A quantum dot of 23 unit cubes in four layers

Layer 1:
· · · ·
· · · ·
A · · ·
B · · ·

Layer 2:
· · · ·
C D E ·
F G H ·
I J · ·

Layer 3:
K · · ·
L M N O
P Q R ·
S T U ·

Layer 4:
· · · ·
V W · ·
· · · ·
· · · ·

Layers are stacked along z, with x to the right and y up the page. Bound the lowest eigenvalue λ of the continuum −∇² in the union of A to W, with ψ = 0 on its surface. Is the seven-point finite-difference eigenvalue a bound here?

Bounds are rounded outwards (lower ones down, upper ones up). Gaps come from the printed bounds.

Enlarging the dot lowers λ, so the enclosing 4×4×4 box gives λ ≥ π²(1/16 + 1/16 + 1/16) ≥ 1.850. The ball of the same volume 23, with a radius just under 1.7642, lies lower too (Faber–Krahn), so λ ≥ π²/1.7642² ≥ 3.171. Along a wall-to-wall chord of length ℓ, the kinetic energy is at least π²/ℓ² per unit probability. Summed over the axis-parallel chords through a point, 1/ℓ² is 1/16 + 1/16 + 1/9 = 17/72 in L; 1/16 + 1/9 + 1/9 = 41/144 in M, P and S; 1/9 + 1/9 + 1/9 = 1/3 in C, D and F; 1/16 + 1/9 + 1/4 = 61/144 in N; 1/9 + 1/9 + 1/4 = 17/36 in G, I, Q, R and T; 1/9 + 1/4 + 1/4 = 11/18 in E, H and J; and no less in A, B, K, O, U, V and W. So λ ≥ 17π²/72 ≥ 2.330.

A plane section, which costs at least its own lowest level (certified separately), can replace two of the chords. Each cube then pays for its section and for the chord normal to it.

normal | sections and their lower bounds | a cheapest cube | λ ≥
x | ABCFIKLPSV 2.64; DGJMQTW 3.47; EHNRU 4.69; O 19.73 | L: 2.64 + π²/16 | 3.25
y | CDELMNOVW 2.69; AFGHPQR 3.47; BIJSTU 4.48; K 19.73 | L: 2.69 + π²/16 | 3.30
z | KLMNOPQRSTU 2.14; CDEFGHIJ 2.72; AB, VW 12.33 | L: 2.14 + π²/9 | 3.23

The inscribed 3×2×2 box CDEFGHLMNPQR gives λ ≤ 11π²/18 ≤ 6.032. A better trial state mixes the normalized ground states of four boxes, each extended by zero: u₁ on CDEFGHLMNPQR (3×2×2, level 6.032), u₂ on CDFGIJLMPQST (2×3×2, level 6.032), u₃ on LMNPQRSTU (3×3×1, level 12.07) and u₄ on ABFIPS (1×2×3, level 13.44). Where they overlap, (∫uᵢuⱼ, ∫∇uᵢ·∇uⱼ) is (0.656, 3.06) for u₁u₂; (0.486, 2.27) for u₁u₃ and u₂u₃; (0.0923, −0.0253) for u₁u₄; (0.394, 1.84) for u₂u₄; (0.103, 0.342) for u₃u₄. These are rounded to the safe side, and ψ = 10u₁ + 10u₂ + u₃ + u₄ has ∫ψ² ≥ 362.572 and ∫|∇ψ|² ≤ 1971.688, so λ ≤ 5.439.

Hersch's method gives each shared face its own number p, and adds p∫ψ² over that face to the energy on one side and −p∫ψ² on the other, which changes nothing in total. Each cube then separates into intervals with these Robin coefficients at their ends (∞ at walls), and λ is at least the lowest cube's level. The table gives each interval's two coefficients and its ground state, with rounded constants and coordinates measured within the cube, and adds up the exact levels, each rounded down.

cube | x ends: ground state | y | z | level ≥
A | (∞, ∞): sin(πx) | (0.8, ∞): sin(1.96(1−y)) | (∞, −3): sinh(2.98z) | 9.86 + 3.83 − 8.91 = 4.78
B | (∞, ∞): sin(πx) | (∞, −0.8): sin(0.759y) | (∞, −2.4): sinh(2.36z) | 9.86 + 0.57 − 5.56 = 4.87
C | (∞, −0.3): sin(1.35x) | (−0.7, ∞): sin(0.921(1−y)) | (∞, −0.2): sin(1.43z) | 1.82 + 0.84 + 2.05 = 4.71
D | (0.3, 0.6): cos(0.905x − 0.32) | (−0.5, ∞): sin(1.17(1−y)) | (∞, 0): sin(πz/2) | 0.81 + 1.35 + 2.46 = 4.62
E | (−0.6, ∞): sin(1.05(1−x)) | (−0.4, ∞): sin(1.26(1−y)) | (∞, −0.2): sin(1.43z) | 1.10 + 1.59 + 2.05 = 4.74
F | (∞, −0.2): sin(1.43x) | (0.6, 0.7): cos(1.08y − 0.51) | (3, 0): cos(1.19(1−z)) | 2.05 + 1.16 + 1.42 = 4.63
G | (0.2, 1.1): cos(1.02x − 0.19) | (1.1, 0.5): cos(1.16y − 0.76) | (∞, −0.1): sin(1.50z) | 1.03 + 1.35 + 2.26 = 4.64
H | (−1.1, ∞): sinh(0.553(1−x)) | (∞, 0.4): sin(1.79y) | (∞, −0.3): sin(1.35z) | −0.31 + 3.20 + 1.82 = 4.71
I | (∞, −0.2): sin(1.43x) | (∞, −0.6): sin(1.05y) | (2.4, 0.2): sin(1.25z + 0.48) | 2.05 + 1.10 + 1.56 = 4.71
J | (0.2, ∞): sin(1.69(1−x)) | (∞, −1.1): sinh(0.553y) | (∞, −0.1): sin(1.50z) | 2.85 − 0.31 + 2.26 = 4.80
K | (∞, ∞): sin(πx) | (−3.8, ∞): sinh(3.80(1−y)) | (∞, ∞): sin(πz) | 9.86 − 14.42 + 9.86 = 5.30
L | (∞, −0.3): sin(1.35x) | (−0.2, 3.8): sin(1.11(1−y) + 0.28) | (0.2, 2.6): sin(1.27(1−z) + 0.45) | 1.82 + 1.22 + 1.61 = 4.65
M | (0.3, 0.9): cos(1.01x − 0.29) | (−0.1, ∞): sin(1.50(1−y)) | (0, 2.9): cos(1.18z) | 1.02 + 2.26 + 1.40 = 4.68
N | (−0.9, 3.8): sinh(0.516(1−x) + 0.14) | (−0.2, ∞): sin(1.43(1−y)) | (0.2, ∞): sin(1.69(1−z)) | −0.27 + 2.05 + 2.85 = 4.63
O | (−3.8, ∞): sinh(3.80(1−x)) | (∞, ∞): sin(πy) | (∞, ∞): sin(πz) | −14.42 + 9.86 + 9.86 = 5.30
P | (∞, −0.5): sin(1.17x) | (0.7, 0.2): cos(0.889y − 0.67) | (0, ∞): cos(πz/2) | 1.35 + 0.78 + 2.46 = 4.59
Q | (0.5, 0.9): cos(1.11x − 0.42) | (0.8, 0.1): cos(0.863y − 0.75) | (0.1, ∞): sin(1.63(1−z)) | 1.22 + 0.74 + 2.66 = 4.62
R | (−0.9, ∞): sin(0.542(1−x)) | (1.7, 0.2): cos(1.15y − 0.98) | (0.3, ∞): sin(1.74(1−z)) | 0.29 + 1.31 + 3.03 = 4.63
S | (∞, −0.3): sin(1.35x) | (∞, −0.7): sin(0.921y) | (−0.2, ∞): sin(1.43(1−z)) | 1.82 + 0.84 + 2.05 = 4.71
T | (0.3, 1.8): cos(1.22x − 0.24) | (∞, −0.8): sin(0.759y) | (0.1, ∞): sin(1.63(1−z)) | 1.48 + 0.57 + 2.66 = 4.71
U | (−1.8, ∞): sinh(1.68(1−x)) | (∞, −1.7): sinh(1.55y) | (∞, ∞): sin(πz) | −2.82 − 2.42 + 9.86 = 4.62
V | (∞, −0.5): sin(1.17x) | (∞, ∞): sin(πy) | (−2.6, ∞): sinh(2.57(1−z)) | 1.35 + 9.86 − 6.61 = 4.60
W | (0.5, ∞): sin(1.84(1−x)) | (∞, ∞): sin(πy) | (−2.9, ∞): sinh(2.88(1−z)) | 3.37 + 9.86 − 8.31 = 4.92

Hence λ ≥ 4.59, set by P, which beats the planes' 3.30. Subdividing tightens this. Each row below uses the optimal p on its grid for the lower bound, and Rayleigh–Ritz with piecewise triquadratic functions for the upper one. Graded parts grow as 1:3:5 from both ends.

parts per side | numbers p | functions | lower | upper | gap/upper | time
1 | 38 | 83 | 4.67 | 5.00 | 6.6% | 10 ms
2 equal | 428 | 1023 | 4.76 | 4.94 | 3.6% | 80 ms
4 equal | 3920 | 9887 | 4.832 | 4.913 | 1.6% | 1.5 s
4 graded | 3920 | 9887 | 4.852 | 4.908 | 1.1% | 1.4 s
6 graded | 13788 | 35423 | 4.876 | 4.904 | 0.57% | 18 s

On a box, the seven-point Laplacian always underestimates λ. On this region it gives, in floating point:

spacing | inner points | eigenvalue | verdict
1/2 | 83 | 4.939 | too high
1/3 | 377 | 4.961 | too high
1/4 | 1023 | 4.956 | too high
1/6 | 3923 | 4.942 | too high
1/8 | 9887 | 4.932 | too high

So it is not a lower bound here.